Casimir inequalities for a spin-(1, ½, ½, 1, 1) Heisenberg strip with five sites, one square and one pendant spin per cell

Each cell n ∈ ℤ has spins aₙ, bₙ, cₙ, dₙ and fₙ of lengths 1, ½, ½, 1 and 1 (ħ = 1), and

H = Σₙ [2 (aₙ·bₙ + bₙ·dₙ + aₙ·cₙ + cₙ·dₙ) + cₙ·fₙ + dₙ·aₙ₊₁].

Bound the ground-state energy per cell, e, in exact rationals by adding angular momenta.

Bounds and percentage ranges are rounded outwards (lower ends down, upper ends up). The gap and percentages come from the printed bounds.

Averaged over n, let x = ⟨aₙ·bₙ + bₙ·dₙ⟩/2, y = ⟨aₙ·cₙ + cₙ·dₙ⟩/2, z = ⟨cₙ·fₙ⟩ and u = ⟨dₙ·aₙ₊₁⟩, so that e = 4x + 4y + z + u. A block here is two groups of spins, with one coupling inside each and one between them. The pairs in a group of total length A add up to [A(A + 1) − Σs(s + 1)]/2, and groups of lengths A ≥ B have a scalar product in [−B(A + 1), AB]. A block's lowest level, averaged over its images under the lattice's symmetries, is a linear inequality on the means, and a linear program combines these.

Single bonds give x ≥ −1, y ≥ −1, z ≥ −1 and u ≥ −2, so e ≥ −4 − 4 − 1 − 2 = −11.

Blocks of three spins:
- b₁·(a₁ + d₁) ≥ −½×(2 + 1), so x ≥ −3/4 (the last optimum had −1).
- a₂·(d₁ + b₂) ≥ −1×(3/2 + 1), so x + u ≥ −5/2 (was −3).
- c₁·(a₁ + d₁) ≥ −½×(2 + 1), so y ≥ −3/4 (was −1).
- c₁·(d₁ + f₁) ≥ −½×(2 + 1), so y + z ≥ −3/2 (was −2).
Then e = 3x + (x + u) + 3y + (y + z) ≥ −9/4 − 5/2 − 9/4 − 3/2 = −17/2 = −8.5. An optimal point is x = −3/4, y = −3/4, z = −3/4, u = −7/4.

Blocks of four spins:
- d₁·(b₁ + c₁ + a₂) ≥ −1×(2 + 1), so x + y + u ≥ −3 (was −13/4).
- c₁·(a₁ + d₁ + f₁) ≥ −½×(3 + 1), so 2y + z ≥ −2 (was −9/4).
Then e = 3x + (x + y + u) + y + (2y + z) ≥ −9/4 − 3 − 3/4 − 2 = −8. An optimal point is x = −3/4, y = −3/4, z = −1/2, u = −3/2. Such blocks of five or six gain nothing in x, y, z and u alone.

All two-group blocks of up to six among seven consecutive spins (ordered a₁, b₁, c₁, d₁, f₁, a₂, …), with 22 unknowns, stay at −8.

From above, take products of blocks in which two groups at full length are coupled to their least total spin. The projection theorem gives the moments, and a bond between blocks has their product. Periods of 1 and 2 cells were searched.
- Single spins, repeated every two cells: point a₁, d₁, f₁, b₂, c₂ up and b₁, c₁, a₂, d₂, f₂ down. Then x = −1/2, y = −1/2, z = −1/2 and u = −1, so e ≤ −11/2 = −5.5.
- Pairs: nothing lower was found.
- Up to five spins, repeated every two cells: couple a₁ + d₁ (spin 2) with b₁ + c₁ (spin 1) to total spin 1, pointing up, so that, for example, ⟨a₁·b₁⟩ = −3/4, ⟨aᶻ₁⟩ = 3/4 and ⟨bᶻ₁⟩ = −1/4; likewise a₂ + d₂ with b₂ + c₂, pointing down; point f₁ up and f₂ down. Then x = −3/4, y = −3/4, z = −1/4 and u = −9/16, so e ≤ −109/16 = −6.8125.

Numerically, locally translation-invariant density matrices on 9 spins certify e ≥ −7.549 (2 s for the best cluster tried), and a matrix-product state of bond dimension 32 certifies e ≤ −7.418 (1 s). The gap between the rational bounds −8 and −109/16 is 1.1875, about 16% of |e| ≈ 7.418. By the numerical bounds, the rational lower bound's own error is 37 to 50% of that gap.

The matrix-product state has x = −0.726, y = −0.686, z = −0.527 and u = −1.244 (uncertified). Its excess over −8 is the sum of each inequality's slack times its multiplier:

inequality | slack | multiplier | product
x ≥ −3/4 | 0.024 | 3 | 0.072
x + y + u ≥ −3 | 0.344 | 1 | 0.344
y ≥ −3/4 | 0.064 | 1 | 0.064
2y + z ≥ −2 | 0.101 | 1 | 0.101

These products, from the rounded means, add up to 0.581.

With coupling J on the z and u bonds, e = 4x + 4y + Jz + Ju. The inequalities above give:

J | optimal x, y, z, u | e ≥
0 to 4/3 | −3/4, −3/4, −1/2, −3/2 | −6 − 2J
4/3 to 4 | −3/4, −1/2, −1, −7/4 | −5 − (11/4)J
4 to 8 | −1/2, −1/2, −1, −2 | −4 − 3J